Two-photon Rabi model with a Kerr term: can a converged truncation be trusted?

A doublet (σz = ±1, σ₊ = σ₋† = |↑⟩⟨↓|) couples to an untruncated oscillator a. In units of a's quantum,
H = a†a + 10σz + 0.0001a†²a² + 0.52(a² + a†²)(σ₊ + σ₋).
Among the states that H connects to |0,↓⟩ (no quanta), the lowest level seems to settle when a few are kept. Is that plateau the sector's ground energy?

Bounds are rounded outwards (lower ones down, upper ones up). Gaps and percentages come from the printed numbers, and the percentage for the plateau is rounded up.

a²σ₊ annihilates |0,↓⟩, and a†²σ₊ and a†²σ₋ alternately generate |0,↓⟩, |2,↑⟩, |4,↓⟩, |6,↑⟩, |8,↓⟩, …. In this chain d(n) = ⟨n|H|n⟩ and β(n) = ⟨n−1|H|n⟩², counting sites from 0.
|4j,↓⟩: d(2j) = 4j − 10 + 0.0001(4j)(4j−1) = 0.0016j² + 3.9996j − 10, β(2j) = 0.2704(4j)(4j−1).
|4j+2,↑⟩: d(2j+1) = (4j+2) + 10 + 0.0001(4j+2)(4j+1) = 0.0016j² + 4.0012j + 12.0002, β(2j+1) = 0.2704(4j+2)(4j+1).
Thus d = −10, 12.0002, −5.9988, 16.003, −1.9944, 20.009, 2.0132, 24.0182, … and β = 0, 0.5408, 3.2448, 8.112, 15.1424, 24.336, 35.6928, 49.2128, ….

Cut after sites 1, 2, 3, 4, 6 and 8, the chain gives the upper bounds −10.02455419, −10.02548555, −10.02556688, −10.02557383, −10.02557480 and −10.02557482.

Further along, a flat wave of alternating sign has about this energy:
n | (d(n) + d(n+1))/2 | β(n+1) | β(n+2) | mean d minus both √β
2 | 5.0021 | 8.112 | 15.1424 | −1.74
4 | 9.0073 | 24.336 | 35.6928 | −1.90
10 | 21.0421 | 124.9248 | 149.2608 | −2.35
20 | 41.1641 | 465.6288 | 511.5968 | −3.03
40 | 81.6481 | 1795.9968 | 1885.2288 | −4.15
100 | 205.0201 | 10978.7808 | 11197.8048 | −5.58
200 | 417.0401 | 43589.0208 | 44024.3648 | −1.56
400 | 865.0801 | 173705.5008 | 174573.4848 | 30.5

For any weight q > 0, a link can lower the energy by at most qψ(n)² + (β/q)ψ(n−1)², by a completed square. So H ≥ diag R, with R(n) = d(n) − q(n) − β(n+1)/q(n+1) and q(0) = 0. The weights q(2j) = 0.5(4j) and q(2j+1) = 0.52(4j+2) give
R(2j) = 0.0016j² + 3.9996j − 10 − 0.5(4j) − 0.52(4j+1) = 0.0016j² − 0.0804j − 10.52,
R(2j+1) = 0.0016j² + 4.0012j + 12.0002 − 0.52(4j+2) − 0.5408(4j+3) = 0.0016j² − 0.242j + 9.3378.
So the lowest energy is E ≥ R(50) = −11.53.

Now keep up to 111 sites exact. Positive Schur pivots on those sites prove each lower bound. With S = d(0) − E ≈ 0.0256:
last site kept | lower (pivots) | upper (chain cut there) | gap/S | time
13 | −11.53 (tail) | −10.02 | 59 | 4 ms
26 | −11.53 (tail) | −10.02 | 59 | 6 ms
44 | −11.53 (tail) | −10.02 | 59 | 9 ms
64 | −11.44 (tail) | −10.02 | 55 | 10 ms
86 | −10.96 (tail) | −10.02 | 37 | 10 ms
110 | −10.0255748213 | −10.0255748212 | 3.9e-9 | 20 ms
(tail): set by the least R further out.

So the plateau is the lowest level, to within 0.000006% of S. The last trial state peaks on site 0, |0,↓⟩, with ⟨a†a⟩ ≈ 0.00360 and ⟨σz⟩ ≈ −0.998 (uncertified). The first bound is short by 5877% of S.